Delsarte–Yudin and Cohn–Woo three-point bounds for 17 particles on the sphere S² with the image-screened repulsion 1/r − 1/√(r² + 0.64)

N = 17 classical particles lie on the unit sphere in ℝ³, and r is the chord between two. The energy E sums 1/r − 1/√(r² + 0.64) over all 136 pairs, and E₀ is its minimum.

Bounds are rounded outwards (lower ones down, upper ones up). The percentages that pairs and triples leave or close come from the printed bounds.

Write 1/r − 1/√(r² + 0.64) as f(t), with t = x·y = 1 − r²/2. The zonal polynomials of S² are P₁ = t, P₂ = (3t² − 1)/2, P₃ = (5t³ − 3t)/2, P₄ = (35t⁴ − 30t² + 3)/8, P₅ = (63t⁵ − 70t³ + 15t)/8, P₆ = (231t⁶ − 315t⁴ + 105t² − 5)/16, P₇ = (429t⁷ − 693t⁵ + 315t³ − 35t)/16, … By the addition theorem, each structure factor S_k = 1 + (2/17) Σ_pairs P_k(t) is a sum of squares. For h = Σ c_k P_k,
E = 144.5 c₀ − 8.5 h(1) + Σ_pairs (f − h) + 8.5 Σ_(k≥1) c_k S_k,
so E₀ ≥ 144.5 c₀ − 8.5 h(1) if h ≤ f and c₁, c₂, … ≥ 0.

Where should h touch f? The uniform moments are ⟨t^j⟩ = 0, 1/3, 0, 1/5, 0, 1/7, 0, … If S₁ to S_m vanished, a particle's 16 partners would have Σ t^j = 17⟨t^j⟩ − 1 = −1, 14/3, −1, 12/5, −1, 10/7, −1, … up to j = m. Rule m, the Gauss or Radau quadrature for these sums, puts w partners at each root t of a polynomial. As f's derivatives are nonnegative, its Hermite interpolant there is an h ≤ f. Each has c_k ≥ 0, and proves E₀ ≥ 8.5 Σ w f. The last column is the rule's own 1 + Σ w P_(m+1)(t), which no real configuration can make negative. All entries are calculated from the unrounded t and w.
m | polynomial | t (w) | f(t) | lower bound | S_(m+1)
1 | 16t + 1 | −1/16 (16) | 0.08461 | 11.50 | −6.9
2 | (t + 1)(45t − 11) | −1 (3.95), 0.244 (12.05) | 0.03576, 0.1317 | 14.69 | −6.9
3 | 39t² + 6t − 11 | −0.614 (7.78), 0.460 (8.22) | 0.04815, 0.1996 | 17.12 | −4.1
4 | (t + 1)(55t² − 10t − 11) | −1 (1.68), −0.365 (7.84), 0.547 (6.48) | 0.03576, 0.06047, 0.2465 | 18.115 | −3.2
5 | 40t³ + 15t² − 18t − 3 | −0.814 (3.91), −0.155 (6.68), 0.594 (5.41) | 0.04095, 0.07574, 0.2802 | 18.552 | −0.70
6 | (t + 1)(175t³ + 45t² − 75t − 9) | −1 (0.53), −0.742 (3.92), −0.116 (6.28), 3/5 (5.27) | 0.03576, 0.04334, 0.07931, 0.2847 | 18.592 | 3.6
At m = 7, 35t⁴ + 140t³ + 30t² − 60t − 9 has a root outside (−1, 1). Rule 6 has S₈ = 4.5, S₉ = −2.5, S₁₀ = 0.65, S₁₁ = 0.44, S₁₂ = 0.89. Imposing S_k ≥ 0 up to k = 22 gives 18.6098.

For an explicit h of degree 6, round the nodes to −1, −0.7, −0.7, −0.1, −0.1, 0.6, 0.6 (doubled where h is tangent). Calculated unrounded and shown to 5 decimals, f's divided differences are
order 0: 0.03576, 0.04481, 0.04481, 0.08081, 0.08081, 0.2847, 0.2847
order 1: 0.03015, 0.03636, 0.06, 0.09751, 0.29127, 0.81884
order 2: 0.02069, 0.0394, 0.06252, 0.2768, 0.75366
order 3: 0.0208, 0.03852, 0.16483, 0.68124
order 4: 0.0197, 0.09716, 0.39723
order 5: 0.04841, 0.23083
order 6: 0.11401
h = 0.03576 + 0.03015(t + 1) + 0.02069(t + 1)(t + 0.7) + 0.0208(t + 1)(t + 0.7)² + 0.0197(t + 1)(t + 0.7)²(t + 0.1) + 0.04841(t + 1)(t + 0.7)²(t + 0.1)² + 0.11401(t + 1)(t + 0.7)²(t + 0.1)²(t − 0.6)
= 0.09145 + 0.11622t + 0.10805t² + 0.12416t³ + 0.23906t⁴ + 0.27643t⁵ + 0.11401t⁶
= 0.19157 + 0.30919 P₁ + 0.26293 P₂ + 0.17252 P₃ + 0.09018 P₄ + 0.0351 P₅ + 0.0079 P₆.
Here f − h = (t + 1)(t + 0.7)²(t + 0.1)²(t − 0.6)² f⁽⁷⁾(ξ)/5040 ≥ 0, h(1) = 1.0694 and E₀ ≥ 18.59.

Could real particles follow rule 6? Call its shells A, B, C, D. The polynomials ℓ_a = Σ ℓ_ak P_k that are 1 on shell a and 0 on the others are −0.0938 − 0.4688 P₁ − 0.4688 P₂ − 1.0938 P₃, 0.4723 + 0.213 P₁ + 1.5837 P₂ + 1.843 P₃, 0.1626 − 0.7487 P₁ − 1.921 P₂ − 1.0097 P₃, 0.4588 + 1.0045 P₁ + 0.8061 P₂ + 0.2604 P₃. Sums of their products would be uniform averages, so a pair in shell c, at t, would carry 17 Σ ℓ_ak ℓ_bk P_k(t)/n_k − ℓ_a(1)δ_bc − ℓ_b(1)δ_ac triangles with the other sides a and b, where n_k = 1, 3, 5, 7 counts harmonics. The table uses the unrounded t and ℓ, and takes each triangle on one of its sides.
ab on c | Gram determinant | count
AA on A | −4 | 0.996
AB on A | −3.033 | −1.928
AC on A | −1.245 | 1.649
AD on A | −0.16 | −1.186
BB on A | −2.2 | 3.814
BC on A | −0.735 | −3.615
BD on A | −0.02 | 5.646
CC on A | −0.053 | 7.344
CD on A | −0.235 | 0.904
DD on A | −1.44 | −0.094
BB on B | −1.465 | −1.086
BC on B | −0.24 | 1.713
BD on B | 0.2 | 1.773
CC on B | 0.404 | 2.4
CD on B | 0.18 | 2.659
DD on B | −0.804 | 0.072
CC on C | 0.957 | 1.514
CD on C | 0.629 | 1.65
DD on C | 0.183 | 1.886
DD on D | 0.352 | 1.979
The count is negative for AB on A, AD on A, BC on A, DD on A and BB on B. The count is positive, although a negative determinant forbids the triangle, for AA on A, AC on A, BB on A, BD on A, CC on A, CD on A, BC on B and DD on B.

For three distinct particles x, y, z let u = x·y, v = x·z, p = y·z − uv and q = (1 − u²)(1 − v²). The zonal polynomials of the azimuths about x become Q₀ = 1, Q₁ = p, Q₂ = 2p² − q, Q₃ = 4p³ − 3pq, Q₄ = 8p⁴ − 8p²q + q², Q₅ = 16p⁵ − 20p³q + 5pq², … Averaged over triples, M_k[i, j] = 15⟨u^i v^j Q_k⟩ + ⟨u^(i+j) (1 − u²)^k⟩ is positive semidefinite, by the same addition theorem, and the Gram determinant requires q ≥ p². A semidefinite program adds this up to total degree D, and interval arithmetic verifies its bound.
D | moments | nearest shells t (w) with w > 0.06, uncertified | lower bound | seconds
12 | 101 | …, −0.54 (0.3), −0.23 (3.9), 0.01 (2.8), 0.58 (2.5), 0.62 (2.7) | 18.6195 | 1.1
14 | 146 | …, −0.24 (2.8), −0.02 (3), 0.38 (0.4), 0.58 (3.2), 0.64 (1.8) | 18.6494 | 3.5
16 | 203 | …, −0.22 (3.2), −0.01 (2.9), 0.48 (1), 0.61 (4), 0.68 (0.3) | 18.6586 | 10

The best of 1000 numerical descents has, numerically, the point group D5h, 3 kinds of site (10 + 5 + 2) and the Delaunay coordinations 5 (×12), 6 (×5). Its pairs lie at t = −1 (×1), −0.880 (×10), −0.809 (×5), −0.792 (×10), −0.611 (×10), −0.245 (×20), −0.180 (×10), −0.133 (×10), 0 (×10), 0.253 (×5), 0.309 (×5), 0.567 (×10), 0.611 (×10), 0.640 (×20), where f = 0.03576, 0.03897, 0.04112, 0.04167, 0.04825, 0.06852, 0.07361, 0.07765, 0.09165, 0.1336, 0.1474, 0.2597, 0.2940, 0.3214 (at the unrounded t). Its verified energy gives 18.6586 ≤ E₀ ≤ 18.7009. Pairs alone leave 0.49% of the upper bound. Triples close 10.6% of that at D = 12, 43.5% at D = 14 and 53.6% at D = 16, leaving 0.23%.

At D = 14 the gain over pairs (uncertified) falls to 6% without M₁, 54% without M₂, 57% without M₃, 86% without M₄ and 79% without M₅. It stays above 95% without any one of q ≥ p² and M₀. These tests don't cover the other constraints. At D = 16, S₁ to S₁₀ are 0, 0.00062, 0.0010, 0.0016, 0.0016, 0.20, 4.1, 2.0, 0.19, 0.090 in the relaxed optimum (where 0 means under 10⁻⁴) and 0, 0.00060, 0, 0.0045, 0.10, 0.21, 3.8, 1.9, 0.00015, 0.86 in the trial. On the trial, the certificate's slack comes from penalized triangles (46%), M₄ (25%), M₂ (8%), M₀ (7%), M₃ (6%) and smaller terms (8%). No pair's slack can exceed the gap, so interval bounds on it show that a ground state has every r ≥ 0.46.